The first electron miniband of a GaAs/AlGaAs superlattice with four layers in 18.5 nm

At zero in-plane momentum, an electron's envelope u(z) has H = −(d/dz) p (d/dz) + V, with p = (38.1/m) meV nm² for a relative mass m. These model layers repeat without end:

layer | material | d (nm) | V (meV) | m
1 | Al0.4Ga0.6As | 2.5 | 330 | 0.1
2 | GaAs | 7 | 0 | 0.067
3 | Al0.3Ga0.7As | 1 | 250 | 0.092
4 | GaAs | 8 | 0 | 0.067

Enclose miniband 1 for all Bloch vectors, in meV.

All bounds are rounded outwards (lower ones down, upper ones up). Widths, gaps and percentages come from the printed bounds.

A free (Neumann) cut lets u jump, so it can only lower the levels. A hard (Dirichlet) one forces u = 0, and can only raise them. Neither leaves any dependence on the Bloch vector. Cutting all four interfaces leaves boxes with levels V + p(jπ/d)², from j = 0 if free and j = 1 if hard. Here p ≈ 381, 569, 414.1, 569 and pπ²/d² ≈ 602, 115, 4087, 87.7. Rounded outwards, the free levels start 0, 0 and the hard ones 88, 115.

Cutting through the middles of layers 1 and 3 leaves two wells.

between layers | lowest free levels ≥ | lowest hard levels ≤
1 and 3 | 34.5 | 70.1
3 and 1 | 29.2, 137.7 | 56.7, 228.3

Sorted, these put miniband 1 in [29.2, 56.7] and miniband 2 above 34.5, which doesn't separate them.

Each level is certified by a count. A layer's solution with end values u and w gives ⟨H − E⟩ = a(u² + w²) − 2buw, where q = √(|E − V|/p), a = pq cot qd and b = pq/sin qd (hyperbolic if E < V). Adding these forms gives an exact Schur complement, a cyclic matrix in which neighbouring interfaces couple by −b (the last by +b if u is antiperiodic). So the levels below E number Σ ⌊qd/π⌋, over layers with E > V, plus that matrix's negative pivots (Wittrick–Williams).

By Floquet theory the bottom of miniband 1 is the first periodic level. At E = 31.4, with p and q unrounded in the later columns:

layer | E − V | q | qd | a | b
1 | −298.6 | 0.8853 | 2.213 | 345.46 | 74.66
2 | 31.4 | 0.2350 | 1.645 | −9.92 | 133.99
3 | −218.6 | 0.7265 | 0.727 | 484.56 | 379.82
4 | 31.4 | 0.2350 | 1.880 | −42.67 | 140.27

From the interface before layer 1, the diagonal is 302.79, 335.54, 474.64, 441.89 and the corner entry −140.27. These rounded entries have pivots 303, 317, 418, 0.97, of the same signs as the exact ones, so the count is 0 + 0 = 0 and the bottom is above 31.4.

The top of miniband 1 is the first antiperiodic level. At E = 35:

layer | E − V | q | qd | a | b
1 | −295 | 0.8799 | 2.200 | 343.59 | 75.23
2 | 35 | 0.2481 | 1.737 | −23.61 | 143.04
3 | −215 | 0.7205 | 0.721 | 483.43 | 380.35
4 | 35 | 0.2481 | 1.985 | −61.98 | 154.09

From the interface before layer 1, the diagonal is 281.61, 319.98, 459.82, 421.45 and the corner entry 154.09. These rounded entries have pivots 282, 300, 392, −0.79, of the same signs as the exact ones, so the count is 0 + 1 = 1 and the top is below 35.

Bisecting on the same count gives the levels for each choice of cut:

cut at | bottom ≥ | top ≤ | excess over the last row's width | time
every interface | 0 | 88 | 2407% | –
every barrier | 29.2 | 56.7 | 683% | 73 ms
middle of layer 1 only | 31.40 | 35.03 | 3.4% | 31 ms on average
middle of layer 2 only | 28.3 | 40.6 | 250% | –
middle of layer 3 only | 30.3 | 52.2 | 524% | –
middle of layer 4 only | 28.1 | 47.4 | 450% | –
no cut | 31.45 | 34.96 | – | 25 ms

The free cut in layer 3 loses about 1.2 at the bottom. Adding γu² just after it and subtracting γu² just before it changes nothing in the uncut crystal, but makes the bound 31.09 at γ = 12, 31.44 at γ = 25 and 29.81 at γ = 49 meV nm. These γ are chosen from the uncut crystal's edge state, as about half, once and twice its p(du/dz)/u ≈ 24.7 there.

With no cut, the bottom is also at most 31.46 and the top at least 34.95, so the width lies in [3.49, 3.51]. Miniband 2 starts in [55.79, 55.80], so the gap above lies in [20.83, 20.85].